Is there a gap in a qutrit chain with the move 02 ↔ 11?

Each site of an infinite chain has the states |0⟩, |1⟩, |2⟩, and H = Σhᵢ, where hᵢ acts on 2 consecutive sites as P₁ + 2P₂, with orthogonal projectors on
P₁: |02⟩ + |11⟩
P₂: the span of |01⟩, |21⟩
Bound Δ, the infimum of the positive spectrum over all finite defects and domain walls between zero-energy states.

All bounds are rounded outwards (lower ones down, upper ones up). The percentage width comes from the printed bounds, as does the percentage after “at least”, which is rounded down.

The moves conserve the count N(1) + 2N(2). Up to period 3, the repeating patterns on which no term acts are 0 and 2.

Upper bounds. H maps a finite defect in such patterns only to other shapes and positions of it, and any positive level among these is at least Δ. A search of thousands of defects for low levels gave these examples:
- …000 201 000… and …000 1101 000… form a closed class, which stays in place. On it 2H = [[5,1], [1,9]]. Here the lowest level is (7 − √5)/2 ≤ 2.382.
- …000 1 000… cannot move. On it H = 2.
- …000 222… and …000 11 222… form a closed class, which stays in place. On it 2H = [[1,1], [1,5]]. Here the lowest level is (3 − √5)/2 ≤ 0.381967.

On 3 sites, h₁+h₂ splits the strings on which it acts into connected classes:
001 (and 8 more with this spectrum): 2
002 011 (and 1 more with this spectrum): [[1,1], [1,5]]/2, characteristic polynomial x² − 3x + 1, eigenvalues (3 − √5)/2, (3 + √5)/2
020 110 (and 1 more with this spectrum): [[1,1], [1,1]]/2, eigenvalues 0, 1
021 102 111: [[5,0,1], [0,1,1], [1,1,2]]/2, characteristic polynomial 4x³ − 16x² + 15x − 2, eigenvalues 0.159, 1.18, 2.66

A short certificate, checked exactly, is M = 0.1{h₁,h₂} + 0.25{h₂,h₃} + 0.65{h₃,h₄} + 0.7{h₁,h₃} + 0.3{h₂,h₄} + {h₁,h₄} + ΣᵢΣ_P aᵢ(P) g(P) Pᵢ ≥ 0, where h = Σg(P) P:
projector | g | a₁, a₂, a₃, a₄ | g − Σa
P₁ | 1 | 0.05, 0.1, 0.2, 0.37 | 0.28
P₂ | 2 | 0.11, 0.45, 1.15, 0.01 | 0.28
The anticommutators have total weight 1 at each distance up to 3, as in H², and farther terms commute and have products ≥ 0. So the translates of M add up to at most H² − 0.28H, and Δ ≥ 0.28.

Lower bounds. Let εₘ be the least nonzero level of m consecutive terms with open ends. Terms more than 1 apart commute, so their products are ≥ 0, and ‖h‖ ≤ 2. Squaring the block and adding its translates, as Knabe did, then gives Δ ≥ (mεₘ − 2)/(m − 1), which no length below makes positive. More flexibly, a semidefinite program makes Σᵢⱼhᵢhⱼ/(m − |i − j|) − γΣhᵢ/m + Y⊗1 − 1⊗Y ≥ 0 on the block, where Y acts on the excited states of m − 1 terms, within each class of strings that they connect. Over all translates Y cancels and only distant products are missing, so H² ≥ γH and Δ ≥ γ.
m | largest matrix | εₘ ≥ | in the class of | unknowns in Y | γ | seconds
2 | 3 | 0.1593 | 021 | 3 | fails (≈ −0.77) | 0.01
3 | 5 | 0.1593 | 0210 | 23 | 0.381965 | 0.1
4 | 8 | 0.1593 | 02100 | – | not run | 0.01
5 | 13 | 0.1593 | 021000 | – | not run | 0.04
6 | 21 | 0.1593 | 0210000 | – | not run | 0.09

What mattered at m = 3. Each version of that inequality is limited by a worst block state (uncertified), whose products at distance 0, 1, … add up to about the best γ, in units of its energy. With Y = 0 it has 59, 41, ≈0% of its energy on successive terms (averaged over degenerate states), whereas Y forces equal shares.
version | % of its energy in the leading parts of h | products by distance | γ
Y = 0 | P₁: 76, P₂: 24 | 1.236, −1.600, ≈0 | none
no products beyond distance 1 | P₁: 65, P₂: 35 | 1.349, −1.151 | 0.198
full | P₁: 72, P₂: 28 | 1.276, −0.894, ≈0 | 0.381965

So 0.381965 ≤ Δ ≤ 0.381967, a width of under 0.001% of the upper bound. The level ε₆ ≤ 0.1594, with 61, 39, ≈0, ≈0, ≈0, ≈0% of its energy on successive terms (averaged over its degenerate states), lies at least 58% below Δ: the ends put it inside the bulk gap.